The best order of 6 unequal ions in a linear harmonic trap

6 classical particles move on the x axis: 1 of kind A (charge q = 1, trap energy 0.5x²), 2 of kind B (charge q = 2, trap energy x²), 2 of kind C (charge q = 3, trap energy 1.5x²) and 1 of kind D (charge q = 6, trap energy 3x²). A pair at distance r adds qq′/r. Find the order in the ground state, and enclose its energy E₀.

Bounds, including the cost of other orders, are rounded outwards (lower ones down, upper ones up), and the closest rival's energy down and its slack up. Percentages come from the printed bounds.

Clusters first. Write each trap energy as kx²/2. The k total 17, so Lagrange's identity bounds the trap energy below by Σ_pairs kk′r²/34, and each pair can be minimized alone.
pair | number | energy | best r | minimum
AB | 2 | (1/17)r² + 2/r | 2.571 | 1.1667
AC | 2 | (3/34)r² + 3/r | 2.571 | 1.7501
AD | 1 | (3/17)r² + 6/r | 2.571 | 3.5002
BB | 1 | (2/17)r² + 4/r | 2.571 | 2.3335
BC | 4 | (3/17)r² + 6/r | 2.571 | 3.5002
BD | 2 | (6/17)r² + 12/r | 2.571 | 7.0004
CC | 1 | (9/34)r² + 9/r | 2.571 | 5.2503
CD | 2 | (9/17)r² + 18/r | 2.571 | 10.5006
So E₀ ≥ 65.92. The sum of a triple's three such pair energies has the minimum (certified as below) ABB 5.128 (×1), ACB 6.946 (×4), ADB 12.293 (×2), ACC 9.478 (×1), ADC 16.638 (×2), BCB 10.290 (×2), BDB 17.510 (×1), BCC 13.570 (×2), BDC 22.669 (×4), CDC 28.621 (×1). Each pair lies in 4 triples, and dividing the total by 4 gives E₀ ≥ 71.19. The 15 clusters of 4, divided by 6, give 75.95. The 6 clusters of 5, divided by 4, give 79.74.

In a fixed order each pair energy is convex in x′ − x, so it lies above its tangent at trial positions, a constant force qq′/r². The particles then decouple. With G the net force on one from the others, minimizing kx²/2 − Gx gives E ≥ E_trial − Σ (kx − G)²/(2k) for that whole order. Take ABCDCB at −3.41, −2.44, −1.31, 0.18, 1.72, 2.97. For each later particle, a row gives the distance, the pair energy and the force on that particle.
A₁ | 0.97, 2.06186, 2.126 | 2.1, 1.42857, 0.68 | 3.59, 1.67131, 0.466 | 5.13, 0.5848, 0.114 | 6.38, 0.31348, 0.049
B₂ | 1.13, 5.30973, 4.699 | 2.62, 4.58015, 1.748 | 4.16, 1.44231, 0.347 | 5.41, 0.73937, 0.137
C₃ | 1.49, 12.08054, 8.108 | 3.03, 2.9703, 0.98 | 4.28, 1.40187, 0.328
D₄ | 1.54, 11.68831, 7.59 | 2.79, 4.30108, 1.542
C₅ | 1.25, 4.8, 3.84
particle | G | kx | slack
A₁ | −3.435 | −3.41 | 0.000313
B₂ | −4.805 | −4.88 | 0.00141
C₃ | −4.037 | −3.93 | 0.00191
D₄ | 1.19 | 1.08 | 0.00101
C₅ | 5.191 | 5.16 | 0.000160
B₆ | 5.896 | 5.94 | 0.000484
The rows' pair energies sum to 6.06002 + 12.07156 + 16.45271 + 15.98939 + 4.8, and the trap adds 27.69750. The minimum for ABCDCB is therefore in [83.0658, 83.0712].

trial for ABCDCB | lower | upper | gap/E₀
equal spacing 1.3 from −3.65, matched to the equilibrium | 75.5 | 84.4 | 11%
equilibrium rounded to 0.1 | 82.86 | 83.10 | 0.29%
equilibrium rounded to 0.01 | 83.0658 | 83.0712 | 0.0065%
equilibrium rounded to 0.001 | 83.070561 | 83.070604 | 5.2×10⁻⁵%
Measured from the final upper bound, the cluster bounds leave 21%, 14%, 8.6% and 4.0%.

The closest rival, ACCDBB, taken at −3.35, −2.21, −0.97, 0.51, 1.91, 3, has the unbalanced forces −0.013, 0.078, −0.029, −0.065, 0.085, −0.046, so it can't go below its energy less its slack, 83.219 − 0.004 = 83.215. Certifying all 90 orders (up to reflection) at their equilibria, in interval arithmetic, took 0.1 s. The table has the lowest 14 and the highest two.
rank | order | spacings | E, at least
1 | ABCDCB | 0.98, 1.12, 1.50, 1.54, 1.24 | 83.070598
2 | ACCDBB | 1.14, 1.24, 1.48, 1.40, 1.08 | 83.219
3 | ACBDCB | 1.14, 1.09, 1.33, 1.53, 1.24 | 83.271
4 | ACDCBB | 1.16, 1.59, 1.47, 1.06, 1.06 | 83.296
5 | ABDCCB | 1.00, 1.48, 1.47, 1.19, 1.22 | 83.300
6 | BACDCB | 0.86, 0.91, 1.49, 1.54, 1.24 | 83.372
7 | ACDBCB | 1.16, 1.59, 1.31, 1.04, 1.22 | 83.420
8 | ABCDBC | 0.97, 1.12, 1.49, 1.36, 1.16 | 83.432
9 | ABBDCC | 0.97, 0.98, 1.35, 1.50, 1.32 | 83.462
10 | BCADCB | 1.22, 0.87, 1.12, 1.53, 1.24 | 83.516
11 | BADCCB | 0.89, 1.24, 1.47, 1.19, 1.22 | 83.548
12 | ACBDBC | 1.14, 1.08, 1.33, 1.36, 1.16 | 83.636
13 | ABCCDB | 0.97, 1.10, 1.15, 1.47, 1.62 | 83.670
14 | ABDCBC | 1.00, 1.47, 1.46, 1.03, 1.13 | 83.724
89 | CCABBD | 1.27, 0.79, 0.66, 0.83, 1.32 | 86.66
90 | CCBABD | 1.27, 0.97, 0.65, 0.66, 1.31 | 86.70
The first equilibrium's energy is at most 83.070599. So 83.070598 ≤ E₀ ≤ 83.070599, and the ground state is ABCDCB. Any inequivalent order costs at least 0.14 more, about 0.17% of E₀.